Bounds on B₃¹³⁺ (equilateral triangle, R = 1 bohr) carried over from other molecules

Two electrons move in the continuum around fixed nuclei: B(1), B(2) and B(3) form an equilateral triangle of side R, where R = 1. In atomic units Ĥ = h₁ + h₂ + 1/r₁₂, with h = −∇²/2 − 5/r_B(1) − 5/r_B(2) − 5/r_B(3). Energies omit the nuclear repulsion, 3·25/1 = 75. The point group is D3h, with B(1) at (0.58, 0, 0), B(2) at (−0.29, 0.50, 0) and B(3) at (−0.29, −0.50, 0). How well do certified results for other charges and sizes bound the energy E of its lowest singlet and triplet, with no new integral?

Bounds are rounded outwards (lower ones down, upper ones up), with L/κ and its weighted sum rounded down. Percentages come from the printed numbers.

Let another molecule have the certified lower bound L, and fit on some of these centres when enlarged κ times. Scaling gives κT − ΣZ/r + 1/r₁₂ ≥ L/κ with its charges Z, where T is the kinetic energy. Averaging over equivalent placings shares those charges out. From a library of solved molecules of comparable charge and size, a linear program picks some, with weights w that use no more repulsion than Ĥ has (Σw ≤ 1), and leave a share t = 1 − Σwκ ≥ 0 of T. If charges totalling z are still missing, they and tT are bounded like a hydrogenic atom, which costs z²/t for singlets and 5z²/(8t) for triplets. Then E is at least Σ wL/κ less that cost. Each row names a molecule, its charges and the centres that it is put on, and κ is the first two centres' distance here over that in the molecule (rounded up if irrational).

singlets of diatomics | L | κ | Z at B(1) | L/κ | w
Ne₂¹⁸⁺ (10, 10) on B(1), B(2) | −123.882 | 1/0.8 = 1.25 | 20/3 | −99.106 | 1/6
C₂¹⁰⁺ (6, 6) on B(1), B(2) | −44.857 | 1/1.25 = 0.8 | 4 | −56.072 | 5/9
F₂¹⁶⁺ (9, 9) on B(1), B(2) | −102.462 | 1/0.8 = 1.25 | 6 | −81.970 | 5/18
weighted sum |  | 1 | 5 | −70.4383 | 1

No charge is missing, so E ≥ −70.4383.

singlets of up to three centres | L | κ | Z at B(1) | L/κ | w
Be₃¹⁰⁺ (4, 4, 4) on B(1), B(2), B(3) | −29.317 | 1/1.25 = 0.8 | 4 | −36.647 | 0.5
C₃¹⁶⁺ (6, 6, 6) on B(1), B(2), B(3) | −92.328 | 1/0.5 = 2 | 6 | −46.164 | 0.1
C₃¹⁶⁺ (6, 6, 6) on B(1), B(2), B(3) | −60.498 | 1/1 = 1 | 6 | −60.498 | 0.4
weighted sum |  | 1 | 5 | −47.1391 | 1

No charge is missing, so E ≥ −47.1391. From above, the library's best singlet trial function for this shape, that of Be₃¹⁰⁺ (4, 4, 4) on B(1), B(2), B(3), with κ = 0.8, has T ≤ 12.547, 1/r₁₂ ≤ 1.093 and Σ1/r ≥ 3.579 at B(1)/B(2)/B(3), so E ≤ 12.547/0.8² + (1.093 − 15·3.579)/0.8 ≤ −46.135.

triplets of diatomics | L | κ | Z at B(1) | L/κ | w
Ne₂¹⁸⁺ (10, 10) on B(1), B(2) | −123.845 | 1/0.8 = 1.25 | 20/3 | −99.076 | 1/6
C₂¹⁰⁺ (6, 6) on B(1), B(2) | −44.837 | 1/1.25 = 0.8 | 4 | −56.047 | 5/9
F₂¹⁶⁺ (9, 9) on B(1), B(2) | −102.357 | 1/0.8 = 1.25 | 6 | −81.886 | 5/18
weighted sum |  | 1 | 5 | −70.3960 | 1

No charge is missing, so E ≥ −70.3960.

triplets of up to three centres | L | κ | Z at B(1) | L/κ | w
Be₃¹⁰⁺ (4, 4, 4) on B(1), B(2), B(3) | −28.469 | 1/1.25 = 0.8 | 4 | −35.587 | 0.5
C₃¹⁶⁺ (6, 6, 6) on B(1), B(2), B(3) | −82.623 | 1/0.5 = 2 | 6 | −41.312 | 0.1
C₃¹⁶⁺ (6, 6, 6) on B(1), B(2), B(3) | −59.660 | 1/1 = 1 | 6 | −59.660 | 0.4
weighted sum |  | 1 | 5 | −45.7887 | 1

No charge is missing, so E ≥ −45.7887. From above, the library's best triplet trial function for this shape, that of Be₃¹⁰⁺ (4, 4, 4) on B(1), B(2), B(3), with κ = 0.8, has T ≤ 15.464, 1/r₁₂ ≤ 0.857 and Σ1/r ≥ 3.732 at B(1)/B(2)/B(3), so E ≤ 15.464/0.8² + (0.857 − 15·3.732)/0.8 ≤ −44.741.

Solving this system directly shows the losses. In brackets is each bound's distance from the direct upper bound, relative to the ionization energy (the ion's ground energy, from a separate trial function, less this level's upper bound: −23.864 + 46.154 = 22.290 for ¹A₁′, −23.864 + 44.749 = 20.885 for ³E′):

spin | direct enclosure | direct, without electron repulsion | carried lower bounds | carried upper bound
singlet | [−46.155020, −46.154850] | −47.746 (7.1%) | −70.4383 (109%), −47.1391 (4.4%) | −46.135 (0.089%)
triplet | [−44.7496654, −44.7496355] | −45.854 (5.3%) | −70.3960 (123%), −45.7887 (5.0%) | −44.741 (0.041%)

The carried bounds alone put the triplet at least 0.3463 above the singlet.